Bounds along a uniform stretch of FHe⁹⁺

Two electrons move in the continuum around fixed nuclei: F and He are a distance R apart. In atomic units Ĥ = h₁ + h₂ + 1/r₁₂ + 18/R, with h = −∇²/2 − 9/r_F − 2/r_He, and the last term of Ĥ is the Coulomb energy among the centres. The point group is C∞v, of whose rotations about the z axis only multiples of 45° are used to sort the states. Enclose the lowest singlet and triplet at R = 0.3, 0.6 and 1.25, and the two-electron levels between those sizes.

Bounds are rounded outwards (lower ones down, upper ones up), with a²L rounded down and the tangents' coefficients up. Gaps come from the printed numbers.

Certified lower bounds on the lowest few levels of h are:

R | 1σ | 2σ | 1π | 3σ
0.3 | −47.215 | −16.613 | −14.128 | −13.142
0.6 | −43.850 | −15.381 | −12.945 | −12.210
1.25 | −42.108 | −12.341 | −11.665 | −11.375

The electrons' repulsion is positive, so filling those levels gives a lower bound, called bare. Bazley's bound restores part of the repulsion, by the Cauchy–Schwarz inequality 1/r₁₂ ≥ (Q r₁₂ Q)⁻¹ on a set Q of orbital pairs. Correlated Gaussians give the upper bound. If that lies below Bazley's bound ρ on the next level of the same symmetry (or a later one, if several are treated together), their residual, weighted by the inverse kinetic energy, gives a third lower bound (Temple and Lehmann). The lowest singlet has no node and so is totally symmetric, while for other spins the lower bounds are taken over every symmetry and Gaussians are tried in the likeliest. The leading configurations' weights are uncertified. These first tables omit the Coulomb energy among the centres, and give in brackets the gap to the upper bound as a share of the trial function's mean electron repulsion W.

R | lowest singlet found | W | bare | Bazley | ρ | best enclosure
0.3 | ¹Σ⁺ (1σ)² over 99% | 5.344 | −94.430 | −89.299 (7.0%) | −61.13 | [−88.9255828, −88.9255154] (0.0013%)
0.6 | ¹Σ⁺ (1σ)² over 99% | 5.307 | −87.700 | −82.622 (7.4%) | −57.09 | [−82.2274097, −82.2273867] (0.00043%)
1.25 | ¹Σ⁺ (1σ)² over 99% | 5.312 | −84.216 | −79.127 (7.4%) | −52.56 | [−78.7331450, −78.7330879] (0.0011%)

R | lowest triplet found | W | bare | Bazley | ρ | best enclosure
0.3 | ³Σ⁺ 1σ 2σ over 99% | 2.234 | −63.828 | −61.561 (1.3%) | −58.54 | [−61.53454, −61.53262] (0.086%)
0.6 | ³Σ⁺ 1σ 2σ 99% | 1.854 | −59.231 | −57.341 (1.1%) | −54.27 | [−57.321139, −57.320152] (0.053%)
1.25 | ³Σ⁺ 1σ 2σ 96% | 1.614 | −54.449 | −52.754 (1.3%) | −51.69 | [−52.73605, −52.73342] (0.16%)

R | triplet − singlet with Bazley's bounds | with the best
0.3 | [27.3645154, 27.76638] | [27.3909754, 27.3929628]
0.6 | [24.8863867, 25.301848] | [24.9062477, 24.9072577]
1.25 | [25.9790879, 26.39358] | [25.9970379, 25.9997250]

Scaling lengths by R turns R²Ĥ into a kinetic energy plus R times a fixed potential, so for the total energy R²E is concave. At each size a, adding the centres' unrounded energy gives totals L ≤ E ≤ U. Chords of a²L bound R²E from below, and the trial function, of kinetic energy T, gives the tangent a²T + a(U − T)R from above. U is raised by 0.0001, which covers the rounding of T for R ≥ a/2.

a | singlet [L, U] | T | a²L | tangent | halfway to the next size
0.3 | [−28.9256, −28.9254] | 76.2406 | −2.6034 | 6.8617 − 31.5498R | E(0.45) ∈ [−53, −36]
0.6 | [−52.2275, −52.2272] | 75.4470 | −18.8019 | 27.1610 − 76.6045R | E(0.925) ∈ [−70, −51]
1.25 | [−64.3332, −64.3329] | 75.5275 | −100.5207 | 118.0118 − 174.8255R | —

a | triplet [L, U] | T | a²L | tangent | halfway to the next size
0.3 | [−1.5346, −1.5325] | 55.8541 | −0.1382 | 5.0269 − 17.2159R | E(0.45) ∈ [−25, −13]
0.6 | [−27.3212, −27.3200] | 50.6510 | −9.8357 | 18.2344 − 46.7826R | E(0.925) ∈ [−41, −29]
1.25 | [−38.3361, −38.3333] | 47.8672 | −59.9002 | 74.7925 − 107.7506R | —